Delsarte–Yudin bounds for 21 axes on ℝP² with the flat-topped repulsion exp(−(r/0.6)⁴)

N = 21 undirected axes in ℝ³ act as classical particles. Two at an angle θ have the distance r = sin θ. The energy E sums exp(−(r/0.6)⁴) over all 210 pairs, and E₀ is its minimum. Particles may coincide.

Bounds are rounded outwards (lower ones down, upper ones up). Gaps and the slack on the trial come from the printed bounds.

Write exp(−(r/0.6)⁴) as f(t), with t = cos²θ. The zonal polynomials of ℝP² are P₁ = (3t − 1)/2, P₂ = (35t² − 30t + 3)/8, P₃ = (231t³ − 315t² + 105t − 5)/16, P₄ = (6435t⁴ − 12012t³ + 6930t² − 1260t + 35)/128, P₅ = (46189t⁵ − 109395t⁴ + 90090t³ − 30030t² + 3465t − 63)/256, … By the addition theorem, each structure factor S_k = 1 + (2/21) Σ_pairs P_k(t) is a sum of squares. For h = Σ c_k P_k,
E = 220.5 c₀ − 10.5 h(1) + Σ_pairs (f − h) + 10.5 Σ_(k≥1) c_k S_k,
so E₀ ≥ 220.5 c₀ − 10.5 h(1) if h ≤ f and c₁, c₂, … ≥ 0. Numerically f = 0.182 + 0.607 P₁ + 0.368 P₂ − 0.0126 P₃ − 0.114 P₄ − 0.0447 P₅ + 0.00510 P₆ + … The negative P₃ term rules out h = f.

Linear programs find h, and interval arithmetic proves h ≤ f. The dual optimum (uncertified) gives a particle w partners at each contact point t, and its first negative S_k shows the least degree worth trying next.
degree | t (w) with w ≥ 0.01 | f(t) | lower bound | next S_k ≤ −0.002 (k ≤ 30) | seconds
1 | 0.3 (20) | 0.023 | 4.7 | S₂ = −6.1 | 0.07
2 | 0 (7.9), 0.462 (11.3), 1 (0.79) | 0.0004, 0.107, 1 | 21.06 | S₃ = −1.4 | 0.02
3 | 0 (7.5), 0.429 (11.4), 1 (1.1) | 0.0004, 0.081, 1 | 21.248 | S₅ = −0.85 | 0.06
5 | 0.007 (7.8), 0.437 (11.2), 1 (1.1) | 0.0005, 0.087, 1 | 21.407 | – | 0.05

The best of 300 descents puts the particles on 10 sites, to within r = 0.02: 1 site holding 3 and 9 sites holding 2. Pairs of sites lie at t = 0 (×9), 0.004 (×6), 0.060 (×3), 1/4 (×3), 0.377 (×6), 0.467 (×12), 0.474 (×6). Its S_k start 0.030, 0.0029, 0.57, 6.5, 0.18, 1.2. Its verified energy gives 21.407 ≤ E₀ ≤ 22.213. Random positions average 38.26, so the correlation energy (the amount that the upper bound saves) is 16.05. Relative to the correlation energy, the gap is 109% at degree 1, 7.2% at 2, 6.0% at 3 and 5.0% at 5.

A short certificate is exactly
h = 0.1446 + 0.495 P₁ + 0.312 P₂ + 0.029 P₃ + 0.019 P₅,
with h ≤ f proved on 11 subintervals. It has h(1) = 0.9996 against f(1) = 1, so E₀ ≥ 21.388. Its slack on the trial is 0.825. From unrounded values, the S_k supply 45.2% of that, including S₁ (18.8%), S₃ (21.1%) and S₅ (4.2%). The table shares out the rest, assigning the trial's pairs to the nearest local minimum of f − h.
t | P₁, P₂, P₃, P₅ | f | h | pairs | share of slack
0.005 | −0.493, 0.356, −0.28, −0.181 | 0.0005 | 0.0004 | 78 | 5.4%
0.436 | 0.154, −0.428, 0.003, −0.076 | 0.0859 | 0.0858 | 120 | 48.8%
1 | 1, 1, 1, 1 | 1.0000 | 0.9996 | 12 | 0.6%

The same h gives E₀ ≥ 0.0723N² − 0.4998N for every N.
N | lower | trial's sites × occupancy | upper
19 | 16.604 | 9×2 + 1×1 | 17.343
20 | 18.924 | 10×2 | 19.559
21 | 21.388 | 1×3 + 9×2 | 22.213
22 | 23.99 | 2×3 + 8×2 | 25.03
23 | 26.75 | 3×3 + 7×2 | 27.90

Must particles come close? If all pairs have r ≥ r₀, h ≤ f is only needed there, and degree 30 gives E ≥ 21.497 for r₀ = 0.05, E ≥ 21.910 for r₀ = 0.1 and E ≥ 23.36 for r₀ = 0.2. The last exceeds the upper bound, so every ground state has a pair with r < 0.2.